A lower bound worked in full for HOB⁺, (3e, 3o)

The model geometry is linear, with these bond lengths in Å: B–O 1.22; O–H 0.97. H is the Coulomb Hamiltonian of 3 electrons in the 3 natural orbitals of a ²A₁ CASSCF/cc-pVDZ solution, with 5 inner orbitals (3 a₁, 1 b₁, 1 b₂) kept full.

Orbitals (C2v labels; main atomic weights):
1 (a₁): σ(O–H); O 2p 54%, H 1s 24%
2 (a₁): σ on B; B 2s 62%, B 2p 36%
3 (a₁): σ*(O–H); H 1s 65%, O 2p 15%, non-valence 10%

With E_pq = Σ_σ a†_pσ a_qσ, and leaving out the constant energy of the nuclei and inner orbitals, H = Σ h_pq E_pq + ½ Σ (pq|rs)(E_pq E_rs − δ_qr E_ps). The integrals below, rounded to whole millihartrees (mEh), define this finite model, whose lower bounds say nothing about the continuum. Those not related to them by permutation symmetry are zero.
h₁₁ = −2394, h₂₂ = −1319, h₃₃ = −1068, h₁₂ = 16, h₁₃ = −167, h₂₃ = −6
(11|11) = 851, (22|22) = 587, (33|33) = 856, (11|22) = 254, (11|33) = 812, (22|33) = 227
(12|12) = 3, (13|13) = 209, (23|23) = 2
(11|12) = −30, (11|13) = 125, (11|23) = 2, (12|13) = −2, (12|22) = 13, (12|33) = −32, (13|22) = 36, (13|23) = −15, (13|33) = 64, (22|23) = −10, (23|33) = 7

Enclose its lowest doublet energy E by a trial state and a certificate short enough to check.

Energy bounds are rounded outwards (lower ones down, upper ones up), and floors on eigenvalues and the certificate's constant are rounded down. Gaps come from the printed energies.

The determinant Φ with occupations |210⟩ has E₀ = 2h₁₁ + h₂₂ + (11|11) + 2(11|22) − (12|12) = −4751. These orthogonal functions have its spin:
E₃₁²Φ/2, with coupling to Φ (13|13) = 209, lies −2h₁₁ + 2h₃₃ − (11|11) + (33|33) − 2(11|22) + 2(22|33) + (12|12) − (23|23) = 2604 above it
On Φ and these, H − E₀ has the lower triangle [0; 209, 2604]. The coefficients 1, −0.08 give E ≤ −4751 − 16.7744/1.0064 ≤ −4767.66. Full CI, which is numerically exact, gives E ≤ −4767.792, so the correlation energy E₀ − E is 16.792 mEh.

On 3 electrons, H is a sum over pairs of K = (h + h′)/2 + v, where h and h′ act on the pair's two electrons and v is their repulsion. A doublet has on average 1.5 singlet and 1.5 triplet pairs. Each costs at least K's lowest eigenvalue for its spin (the D condition). The normalized pair 11 has 2×(−2394)/2 + 851 = −1543.0, and 12 has (−2394 − 1319)/2 + 254 ± 3. Here are K's blocks, as rounded lower triangles, each with a floor on its eigenvalues that was proved by exact elimination.
Singlet 11, 12, 13, 22, 23, 33: [−1543.0; −31.1, −1599.5; 58.7, −3.0, −710.0; 3.0, 29.7, 0, −732.0; −2.8, −47.5, −39.0, −18.4, −964.5; 209.0, −21.2, −27.6, 2.0, 5.7, −212.0] ≥ −1622.0
Triplet 12, 13, 23: [−1605.5; 1.0, −1128.0; 47.5, −9.0, −968.5] ≥ −1609.1
So E ≥ −1.5×1622.0 − 1.5×1609.1 ≥ −4846.7, a gap of 470% of the correlation energy.

Holes give the Q condition. The full shell has the Fock elements F₁₁ = −2394 + 851 + 2×254 − 3 + 2×812 − 209 = 377, F₂₂ = −1319 + 587 + 2×254 − 3 + 2×227 − 2 = 225, F₃₃ = −1068 + 856 + 2×812 − 209 + 2×227 − 2 = 1655, F₁₂ = −50, F₁₃ = 94 and F₂₃ = −3, and the energy tr(h + F) = −2524. Its 3 holes have −F for h and the same repulsion, and form 1.5 singlet and 1.5 triplet pairs.
Singlet 11, 12, 13, 22, 23, 33: [474.0; −7.1, −44.0; 110.3, 1.5, 5.0; 3.0, 53.7, 0, 362.0; −2.8, −11.0, −22.0, −12.0, −711.0; 209.0, −21.2, 24.0, 2.0, 12.0, −799.0] ≥ −834.3
Triplet 12, 13, 23: [−50.0; 5.5, −413.0; 11.0, 8.0, −715.0] ≥ −715.4
So E ≥ −2524 − 1.5×834.3 − 1.5×715.4 ≥ −4848.6, a gap of 481%.

Subtracting squares first does better. Let γ_pq = ⟨E_pq⟩ and Γ_pq,rs = Σ_στ ⟨a†_pσ a†_qτ a_sτ a_rσ⟩ = Γ_qp,sr = Γ_rs,pq in a real state, so that ⟨H⟩ = Σ h_pq γ_pq + ½ Σ (pr|qs) Γ_pq,rs. ‖B‖² is ⟨B†B⟩ summed over any spin components, P†_pq = a†_p↑a†_q↓ + a†_q↑a†_p↓ (one term if p = q), and σ_pq = a†_p σ a_q with Pauli's matrices.
s₁ = ‖P†₂₂ + 0.21P†₁₂‖² = 1.0882 − 0.0441γ₁₁ − 1.0441γ₂₂ − 0.42γ₁₂ + 0.0441Γ₁₂,₁₂ + 0.0441Γ₁₂,₂₁ + 0.5Γ₂₂,₂₂ + 0.42Γ₁₂,₂₂
s₂ = ‖P†₁₃ + 0.74P†₁₁ + 0.06P†₃₃‖² = 2.5512 − 1.5476γ₁₁ − 1.0036γ₃₃ − 1.6γ₁₃ + 0.2738Γ₁₁,₁₁ + Γ₁₃,₁₃ + Γ₁₃,₃₁ + 0.0018Γ₃₃,₃₃ + 1.48Γ₁₁,₁₃ + 0.0444Γ₁₁,₃₃ + 0.12Γ₁₃,₃₃
s₃ = ‖σ₁₃ − 0.08σ₃₁‖² = 0.0192γ₁₁ + 3γ₃₃ − 2.0128Γ₁₃,₁₃ − 1.0064Γ₁₃,₃₁ + 0.48Γ₁₁,₃₃
s₄ = ‖P†₁₁ − 0.75P†₁₃ + 0.08P†₃₃‖² = 2.1314 − 1.5625γ₁₁ − 0.5689γ₃₃ + 1.62γ₁₃ + 0.5Γ₁₁,₁₁ + 0.5625Γ₁₃,₁₃ + 0.5625Γ₁₃,₃₁ + 0.0032Γ₃₃,₃₃ − 1.5Γ₁₁,₁₃ + 0.08Γ₁₁,₃₃ − 0.12Γ₁₃,₃₃

In ⟨H⟩ − 196.5s₁ − 446s₂ − 226.9s₃ − 320.9s₄, these coefficients change:
constant: −1.0882×196.5 − 2.5512×446 − 2.1314×320.9 ≥ −2035.64
γ₁₁: −2394 + 0.0441×196.5 + 1.5476×446 − 0.0192×226.9 + 1.5625×320.9 ≈ −1198.05
γ₂₂: −1319 + 1.0441×196.5 ≈ −1113.83
γ₃₃: −1068 + 1.0036×446 − 3×226.9 + 0.5689×320.9 ≈ −1118.53
γ₁₂: 32 + 0.42×196.5 = 114.53
γ₁₃: −334 + 1.6×446 − 1.62×320.9 ≈ −140.26
Γ₁₁,₁₁: 425.5 − 0.2738×446 − 0.5×320.9 ≈ 142.94
Γ₁₂,₁₂: 254 − 0.0441×196.5 ≈ 245.33
Γ₁₂,₂₁: 3 − 0.0441×196.5 ≈ −5.67
Γ₁₃,₁₃: 812 − 446 + 2.0128×226.9 − 0.5625×320.9 ≈ 642.2
Γ₁₃,₃₁: 209 − 446 + 1.0064×226.9 − 0.5625×320.9 ≈ −189.15
Γ₂₂,₂₂: 293.5 − 0.5×196.5 = 195.25
Γ₃₃,₃₃: 428 − 0.0018×446 − 0.0032×320.9 ≈ 426.17
Γ₁₁,₁₃: 250 − 1.48×446 + 1.5×320.9 = 71.27
Γ₁₁,₃₃: 209 − 0.0444×446 − 0.48×226.9 − 0.08×320.9 ≈ 54.61
Γ₁₂,₂₂: 26 − 0.42×196.5 = −56.53
Γ₁₃,₃₃: 128 − 0.12×446 + 0.12×320.9 ≈ 112.99
Sharing each, unrounded, among its equal moments gives new integrals, and a new K.
Singlet 11, 12, 13, 22, 23, 33: [−912.18; −1.93, −916.28; 0.81, −3.00, −705.25; 3.00, 0.52, 0, −723.33; −2.83, 0.94, −18.37, −18.38, −887.18; 54.61, −21.21, 30.31, 2.00, 5.66, −266.19] ≥ −917.23
Triplet 12, 13, 23: [−904.94; 1.00, −326.94; −0.94, 11.63, −891.18] ≥ −905.02
So E ≥ −2035.64 − 1.5×917.23 − 1.5×905.02 ≥ −4769.02, a gap of 7.3%, and with the short trial state −4769.02 ≤ E ≤ −4767.66.

What each square buys, with the weights optimized afresh each time:
square | E ≥ with those up to it | E ≥ with all but it
s₁ | −4812.7 | −4846.1
s₂ | −4789.0 | −4804.6
s₃ | −4769.8 | −4780.9
s₄ | −4769.0 | −4769.8

A semidefinite program over all squares of aa, a†a† and a†a (DQG) certifies −4767.799 (a gap of 0.042%, in 0.02 s). Adding T1 and T2′, the sums of two squares of cubic operators whose three-electron terms cancel, gives −4767.793 (exact but for rounding).